Rydberg blockade on a 13-site patch of the honeycomb lattice, at detuning Δ = 2

13 atoms sit on a triangular grid of spacing 1 (dots are empty):
   1   2   .   .
 3   .   4   5
   6   7   .   8
 9   .  10  11
  12  13   .   .
A radius of 2.3 blockades 45 pairs. No such pair may be doubly excited. In units of half the Rabi frequency, H = −Σ σˣᵢ − Δk on the allowed configurations, where k counts excited atoms and Δ = 2. Bound the lowest energy E₀.

Bounds, including those on Hψ/ψ, ⟨k⟩ and the cliques' levels, are rounded outwards (lower ones down, upper ones up). Widths come from the printed bounds.

Keeping the blockade only inside the cliques {1,2,3}, {4,5,8,11}, {6,7,9,10,12,13} enlarges the space, which can only lower the energy. Each clique is then a superatom whose drive grows as √size, with lowest level −(2 + √(4 + 4×6))/2 > −3.646, −(2 + √(4 + 4×4))/2 > −3.237 and −(2 + √(4 + 4×3))/2 = −3, so E₀ ≥ −3.646 − 3.237 − 3 = −9.883.

Off-diagonal elements are ≤ 0, so E₀ ≥ min Hψ/ψ for any ψ > 0 (Barta). The N(k) configurations with k excitations leave at most F(k) atoms free to be excited. Take ψ = 0.76ᵏ. Then Hψ/ψ (last column) is lowest for an excited set that leaves the most free:
k | N | such a set | its free atoms | F | −k/0.76 − 2k − 0.76F ≥
0 | 1 | {} | {1…13} | 13 | −9.88
1 | 13 | {1} | {5,8…13} | 7 | −8.64
2 | 33 | {1,5} | {9,12,13} | 3 | −8.92
3 | 18 | {1,5,9} | {} | 0 | −9.95
So this ψ gives E₀ ≥ −9.95. From above, ψ = 1.1ᵏ weights the rows by N×1.21ᵏ ≈ 1, 15.7, 48.3, 31.9. The unrounded weights give ⟨k⟩ ≥ 2.146, so E₀ ≤ −(2 + 2/1.1)⟨k⟩ ≤ −8.19.

Now let ψ be any function of k. Barta gives E₀ ≥ −9.22 if every ratio r(k) = ψ(k+1)/ψ(k) has F(k)r(k) ≤ 9.22 − 2k − k/r(k−1). Rounding each down:
  r(0) = 9.22/13 → 0.709
  r(1) = (9.22 − 2 − 1/0.709)/7 → 0.829
  r(2) = (9.22 − 4 − 2/0.829)/3 → 0.935
and finally 9.22 − 6 − 3/0.935 ≈ 0.011 ≥ 0. This is a tridiagonal eigenproblem with squared off-diagonals (k+1)F(k) = 13, 14, 9. Rayleigh's upper bound replaces F(k) by its mean (k+1)N(k+1)/N(k), giving 13, 2²×33/13 ≈ 10.2, 3²×18/33 ≈ 4.91.

Or each excited atom brings its own factor:
atoms | neighbours | factor | true occupation ≈
1, 8, 12 | 1: {2,3,4,6,7} | 0.93 | 0.39
2, 3, 5, 9, 11, 13 | 2: {1,3…7} | 0.93 | 0.17
4, 6, 10 | 4: {1,2,3,5,6,7,8,10,11} | 0.24 | 0.01
7 | 7: {1…6,8…13} | 0.14 | 0.001
Of the 65 configurations, none is worse than the first of these three:
  {5,6} excited, none free: −4 − 1/0.93 − 1/0.24 ≥ −9.242
  {6,8} excited, none free: −4 − 1/0.24 − 1/0.93 ≥ −9.242
  none excited, all free: −9×0.93 − 3×0.24 − 0.14 ≥ −9.230
So E₀ ≥ −9.242, against −9.95 with one factor.

Barta's and Rayleigh's bounds, each optimized separately, with parameters counted after symmetry and widths relative to the 2.7176 that driving provably gains below −6:
  ψ(k), from the two tridiagonal eigenvalues (3 parameters): [−9.2135, −8.2916], 34%
  a factor per excited atom (4 parameters): [−9.2273, −8.6809], 20%
  × a function of k (6 parameters): [−9.0524, −8.6895], 13%
  × a factor per free atom (8 parameters): [−8.7533, −8.7170], 1.3%
  × pair factors at distance 2 in the blockade graph (12 parameters): [−8.7291, −8.7174], 0.43%
  eigenvector (all 65 configurations): [−8.7177, −8.7176]

Eigenvectors also give E₀ ≥ −8.1775 at Δ = 1.75 and −9.2811 at 2.25. By concavity in Δ, the ground state's ⟨k⟩ lies between 4(8.7176 − 8.1775) = 2.1604 and 4(9.2811 − 8.7176) = 2.254. So a measurement finds one of the 18 maximum independent sets with probability ≥ ⟨k⟩ − 2 ≥ 0.1604 (numerically 0.41).